Ground-space overlaps and the gap of a 4-state chain with a matrix-product ground state

On an infinite chain with the states |0⟩, |1⟩, |2⟩, |3⟩, Ω has amplitudes ⋯A(s₁)A(s₂)⋯, where
A(0) = [[0,2], [2,0]]
A(1) = [[0,1], [1,−2]]
A(2) = [[1,−2], [0,−1]]
A(3) = [[1,−1], [0,1]]
In H = Σhᵢ, each h projects 2 adjacent sites on the kernel of their density matrix in Ω. Bound the bulk gap Δ.

All bounds are rounded outwards (lower ones down, upper ones up). Percentages come from the printed bounds.

The entries of A(s₁)A(s₂) give the 2-site states that occur in Ω:
(1,1): 4|00⟩ + 2|01⟩ + 2|10⟩ + |11⟩ − 4|20⟩ − 2|21⟩ + |22⟩ + |23⟩ − 2|30⟩ − |31⟩ + |32⟩ + |33⟩
(1,2): −4|01⟩ − 2|02⟩ + 2|03⟩ − 2|11⟩ − |12⟩ + |13⟩ + 2|20⟩ + 5|21⟩ − 3|23⟩ + 2|30⟩ + 3|31⟩ − |32⟩ − 2|33⟩
(2,1): 2|02⟩ + 2|03⟩ − 4|10⟩ − 2|11⟩ + |12⟩ + |13⟩ − 2|20⟩ − |21⟩ + 2|30⟩ + |31⟩
(2,2): 4|00⟩ + 2|01⟩ − 4|02⟩ − 2|03⟩ + 2|10⟩ + 5|11⟩ − 3|13⟩ + 2|21⟩ + |22⟩ − |23⟩ − 2|31⟩ − |32⟩ + |33⟩
They span 4 of 16 dimensions. Products of length 1 span all 2×2 matrices and 2 sites have exactly 4 zero-energy states. So on any longer stretch those differ only by their end indices, and Ω is the infinite chain's only one.

Lower bounds. Let εₘ be the least nonzero level of m consecutive terms with open ends. Terms more than 1 apart commute, so their products are ≥ 0, and ‖h‖ ≤ 1. Squaring the block and adding its translates, as Knabe did, then gives Δ ≥ (mεₘ − 1)/(m − 1), which no length below makes positive. A semidefinite program also finds a γ for which H² − γH splits into positive m-term pieces and positive distant products, so Δ ≥ γ.
m | largest matrix | εₘ ≥ | unknowns in the program | γ | seconds
2 | 64 | 0.0936 | 78 | 0.0396 | 0.08
3 | 256 | 0.0966 | 1830 | 0.134 | 6
4 | 1024 | 0.0944 | – | not run | 2

The transfer map E(X) = ΣA(s)XA(s)ᵀ is [[2,−3,−3,10], [0,0,5,−1], [0,5,0,−1], [5,−2,−2,6]] on X₁₁,X₁₂,X₂₁,X₂₂. From (x + 5)(x − 12)(x² − x − 14) = 0 its top eigenvalue is λ = 12, with left eigenvector L = [[1,−1], [−1,2]] and right R = [[38,−5], [−5,35]]. The next in modulus is −5, so the correlation length is 1.14.

Inner products of n-site ground states are entries of Eⁿ:
E²: [[54,−41,−41,86], [−5,27,2,−11], [−5,2,27,−11], [40,−37,−37,90]]
E³: [[538,−539,−539,1138], [−65,47,172,−145], [−65,172,47,−145], [530,−485,−485,1014]]
E⁴: [[6766,−6585,−6585,13286], [−855,1345,720,−1739], [−855,720,1345,−1739], [6130,−6043,−6043,12354]]
They fix δ = ‖G_XY G_YZ − G_XYZ‖, where G projects on the zero-energy states of adjacent stretches X, Y, Z. Following Fannes, Nachtergaele and Werner, cover the chain by blocks XY of m terms, s = |X| = |Z| sites apart. Each is at least εₘ(1 − G), and those projectors add up to an operator with gap at least 1 − 2δ. Averaging over the s placements gives Δ ≥ (s/m)εₘ(1 − 2δ):
2+1+2 sites: δ ≤ 0.764, no bound
2+2+2 sites: δ ≤ 0.236, Δ ≥ (2/3)·0.0966·0.528 ≥ 0.0340
3+2+3 sites: δ ≤ 0.221, Δ ≥ (3/4)·0.0944·0.558 ≥ 0.0395
Nachtergaele's martingale method instead sorts an excitation by the leftmost site Z at which it leaves the ground space. If YZ has n sites and m terms, X is infinite and δ√n < 1, then Δ ≥ εₘ(1 − δ√n)²/m:
∞+2+1 sites: δ ≤ 0.231, δ√3 ≤ 0.401, Δ ≥ 0.0936·0.599²/2 ≥ 0.0167
∞+3+1 sites: δ ≤ 0.16, δ√4 ≤ 0.32, Δ ≥ 0.0966·0.68²/3 ≥ 0.0148
∞+4+1 sites: δ ≤ 0.0415, δ√5 ≤ 0.093, Δ ≥ 0.0944·0.907²/4 ≥ 0.0194

One site has density matrix [[484,422,−156,−256], [422,581,−88,−348], [−156,−88,118,88], [−256,−348,88,233]]/1416. A single mode Σₓe^(ikx)(Oₓ − ⟨O⟩)Ω is orthogonal to Ω, so Δ is at most its energy f/S, where f and S are the Fourier sums over all x of ⟨O₀†HOₓ⟩ and of the connected Cₓ = ⟨O₀†Oₓ⟩. Cₓ and S come from unrounded values. The 9 best distinct bounds from the |s⟩⟨t|, with k the best multiple of π/2 or π/3 for each O:
O | ⟨O⟩ | C₀, C₁, C₂ | f | k | S | Δ ≤
|0⟩⟨0| | 121/354 | 0.225, −0.00572, 0.00158 | 0.2409 + 0.002792 cos k | π | 0.2407 | 0.990
|0⟩⟨1| | 211/708 | 0.321, −0.0149, 0.0218 | 0.2924 + 0.03249 cos k | π | 0.4111 | 0.633
|0⟩⟨2| | −13/118 | 0.0712, −0.00390, 0.00248 | 0.0699 − 0.00309 cos k | π | 0.0886 | 0.824
|0⟩⟨3| | −32/177 | 0.132, 0.0177, 0.00451 | 0.1225 + 0.02294 cos k | 0 | 0.1828 | 0.796
|1⟩⟨0| | 211/708 | 0.253, −0.0149, 0.0218 | 0.3168 + 0.01995 cos k | π | 0.3426 | 0.867
|1⟩⟨2| | −11/177 | 0.0795, −0.0100, 0.0103 | 0.09419 − 0.004035 cos k | π | 0.1303 | 0.754
|2⟩⟨0| | −13/118 | 0.330, −0.00390, 0.00248 | 0.462 + 0.0819 cos k | π | 0.347 | 1.10
|2⟩⟨1| | −11/177 | 0.406, −0.0100, 0.0103 | 0.5268 + 0.07485 cos k | π | 0.4573 | 0.989
|2⟩⟨3| | 11/177 | 0.161, 0.00102, 0.000655 | 0.2072 + 0.05538 cos k | π | 0.1611 | 0.943
Optimizing a plane wave of one tensor that replaces the A's on 1, 2, 3, 4 sites (12, 48, 192, 768 parameters, 5 s) gives Δ ≤ 0.161, 0.154, 0.153, 0.153 at k = π.

So 0.134 ≤ Δ ≤ 0.153, a width of 12% of the upper bound. Overlapping blocks reach 26% of the upper bound, and the martingale method 13%.